Order of two Bloch levels at Γ in a base-centred orthorhombic lattice with space group Cmmm

A particle in the infinite continuum has H = −∇² + V, with

V = 5 C₁ + 4 C₂
C₁ = cos x cos y cos z
C₂ = cos 2x cos z

The coordinates are the phases bᵢ·r of the conventional cell's reciprocal basis, so ∇² = ∂x² + 1.5∂y² + 2∂z², with energies in units of ħ²b₁²/2m. Reciprocal vectors G = (h, j, l) have integer entries with h + j even, and |G|² = h² + 1.5j² + 2l².

At Bloch vector k = (0, 0, 0), sector A is even under (x, y, z) → (x, y, −z), and odd under (−x, y, z) and (x, −y, z). Sector B is even under (−x, y, z) and (x, y, −z), and odd under (x, −y, z). Bound their lowest levels, E_A and E_B, and Δ = E_B − E_A.

Bounds are rounded outwards (lower ones down, upper ones up). Percentages, and bounds on Δ for this V, come from the printed numbers.

Term by term, V ≥ v = −(5×1 + 4×1) = −9.

Sector A has symmetrized waves of kinetic energy 2.5, 4.5, 10, …, of which nine are needed.

function | kinetic energy t | mean square
f₁ = sin x sin y | 2.5 | 1/4
f₂ = sin x sin y cos z | 4.5 | 1/8
f₃ = sin 2x sin 2y | 10 | 1/4
f₄ = sin 3x sin y | 10.5 | 1/4
f₅ = sin x sin y cos 2z | 10.5 | 1/8
f₆ = sin 2x sin 2y cos z | 12 | 1/8
f₇ = sin 3x sin y cos z | 12.5 | 1/8
f₈ = sin 2x sin 2y cos 2z | 18 | 1/8
f₉ = sin 3x sin y cos 2z | 18.5 | 1/8

C₁f₁ = (1/4) f₆
C₂f₁ = −(1/2) f₂ + (1/2) f₇
Vf₁ = −2 f₂ + 1.25 f₆ + 2 f₇
C₁f₂ = (1/8) f₃ + (1/8) f₈
C₂f₂ = −(1/4) f₁ + (1/4) f₄ − (1/4) f₅ + (1/4) f₉
Vf₂ = −f₁ + 0.625 f₃ + f₄ − f₅ + 0.625 f₈ + f₉

So f₁ has energy θ = 2.5, and squared couplings (after normalization) w₂ = 2²/2 = 2, w₆ = 1.25²/2 = 0.78125 and w₇ = 2²/2 = 2. Orthogonal to f₁ and f₂, H ≥ t + v ≥ 10 − 9 = 1. So E = 0.08 is a lower bound if the Schur complement of H − E on f₁ and f₂ is nonnegative. Each other function lowers that by at most the product of its couplings over t + v − E, which leaves 1/4 × [[a, b], [b, c]], with
a = 2.42 − 0.78125/2.92 − 2/3.42 ≥ 1.567
c = 2.21 − 0.390625/0.92 − 1.5/1.42 − 0.1953125/8.92 − 0.5/9.42 ≥ 0.654
b = −1
As a > 0 and ac ≥ b², E_A ≥ 0.08. From above, f₁ + u f₂ has energy (2.5 − 2 u + 2.25 u²)/(1 + 0.5 u²), and u = 0.73 gives E_A ≤ 1.77.

Sector B starts at t = 2.5, 4.5, 6, …, of which twelve are needed.

function | t | mean square
g₁ = cos x sin y | 2.5 | 1/4
g₂ = cos x sin y cos z | 4.5 | 1/8
g₃ = sin 2y | 6 | 1/2
g₄ = sin 2y cos z | 8 | 1/4
g₅ = cos 2x sin 2y | 10 | 1/4
g₆ = cos 3x sin y | 10.5 | 1/4
g₇ = cos x sin y cos 2z | 10.5 | 1/8
g₈ = cos 2x sin 2y cos z | 12 | 1/8
g₉ = cos 3x sin y cos z | 12.5 | 1/8
g₁₀ = sin 2y cos 2z | 14 | 1/4
g₁₁ = cos 2x sin 2y cos 2z | 18 | 1/8
g₁₂ = cos 3x sin y cos 2z | 18.5 | 1/8

C₁g₁ = (1/4) g₄ + (1/4) g₈
C₂g₁ = (1/2) g₂ + (1/2) g₉
Vg₁ = 2 g₂ + 1.25 g₄ + 1.25 g₈ + 2 g₉
C₁g₂ = (1/8) g₃ + (1/8) g₅ + (1/8) g₁₀ + (1/8) g₁₁
C₂g₂ = (1/4) g₁ + (1/4) g₆ + (1/4) g₇ + (1/4) g₁₂
Vg₂ = g₁ + 0.625 g₃ + 0.625 g₅ + g₆ + g₇ + 0.625 g₁₀ + 0.625 g₁₁ + g₁₂

Here θ = 2.5, and w₂ = 2²/2 = 2, w₄ = 1.25² = 1.5625, w₈ = 1.25²/2 = 0.78125 and w₉ = 2²/2 = 2. Keeping g₁ and g₂, with E = −3.25 below 6 − 9:
a = 5.75 − 1.5625/2.25 − 0.78125/6.25 − 2/6.75 ≥ 4.634
c = 3.875 − 0.78125/0.25 − 0.390625/4.25 − 1.5/4.75 − 0.390625/8.25 − 0.1953125/12.25 − 0.5/12.75 ≥ 0.239
b = 1
As a > 0 and ac ≥ b², E_B ≥ −3.25. From above, g₁ + u g₂ has energy (2.5 + 2 u + 2.25 u²)/(1 + 0.5 u²), and u = −0.73 gives E_B ≤ 1.77.

So far −5.02 ≤ Δ ≤ 1.69, which leaves the order open. Now let P project on a sector's n functions of least kinetic energy, listed above or not. Ritz's upper bound ignores the rest. Schur's lower bound keeps the couplings to them, but lowers V to −9 among them. Aronszajn's lowers W = V + 9 ≥ 0 to WP(PWP)⁻¹PW, and also bounds the second level, which Temple's inequality needs.

sector | n | Ritz (upper) | Schur | Aronszajn | Temple | (upper − best lower)/splitting | time
A | 1 | 2.50 | −4.79 | −4.57 | no bound | 1405% | 4 ms
A | 3 | 1.75 | 0.29 | 0.49 | no bound | 250% | 4 ms
A | 7 | 1.474 | 1.432 | 1.433 | 1.343 | 8.1% | 4 ms
A | 16 | 1.4556 | 1.4512 | 1.4513 | 1.4299 | 0.85% | 5 ms
A | 36 | 1.452711 | 1.452658 | 1.452659 | 1.452117 | 0.010% | 7 ms
A | 80 | 1.45266922 | 1.45266914 | 1.45266914 | 1.45266786 | 1.6×10⁻⁵% | 15 ms
B | 1 | 2.50 | −4.81 | −4.57 | no bound | 1405% | 4 ms
B | 3 | 1.69 | −1.54 | −1.33 | no bound | 600% | 4 ms
B | 7 | 1.34 | 0.10 | 0.35 | −2.08 | 197% | 4 ms
B | 16 | 0.968 | 0.940 | 0.943 | 0.834 | 5.0% | 5 ms
B | 36 | 0.94988 | 0.94940 | 0.94942 | 0.94481 | 0.091% | 7 ms
B | 80 | 0.9494914 | 0.9494902 | 0.9494902 | 0.9494697 | 0.00024% | 14 ms

Hence −0.50317902 ≤ Δ ≤ −0.50317774, and B is lower. Among all the levels at this k (uncertified), E_A is band 5 and E_B is band 3.

First-order perturbation theory gives Δ = 0, missing the splitting. Second order gives 2.5 − 2/2 − 0.78125/9.5 − 2/10 ≈ 1.218 for A, which is provably too low, by about 47% of |Δ|. For B it gives 2.5 − 2/2 − 1.5625/5.5 − 0.78125/9.5 − 2/10 ≈ 0.934, which is provably too low, by about 3.1% of |Δ|.

By Hellmann–Feynman, ⟨C⟩ is a level's slope in that term's amplitude. Every term has mean 0 in f₁ and g₁. The means in the converged states are uncertified, and the last column is proved.

term | mean in state A | in state B | Δ without the term
C₁ | −0.03 | −0.22 | [−0.000001, 0.000001]
C₂ | −0.41 | −0.47 | [−0.284, −0.283]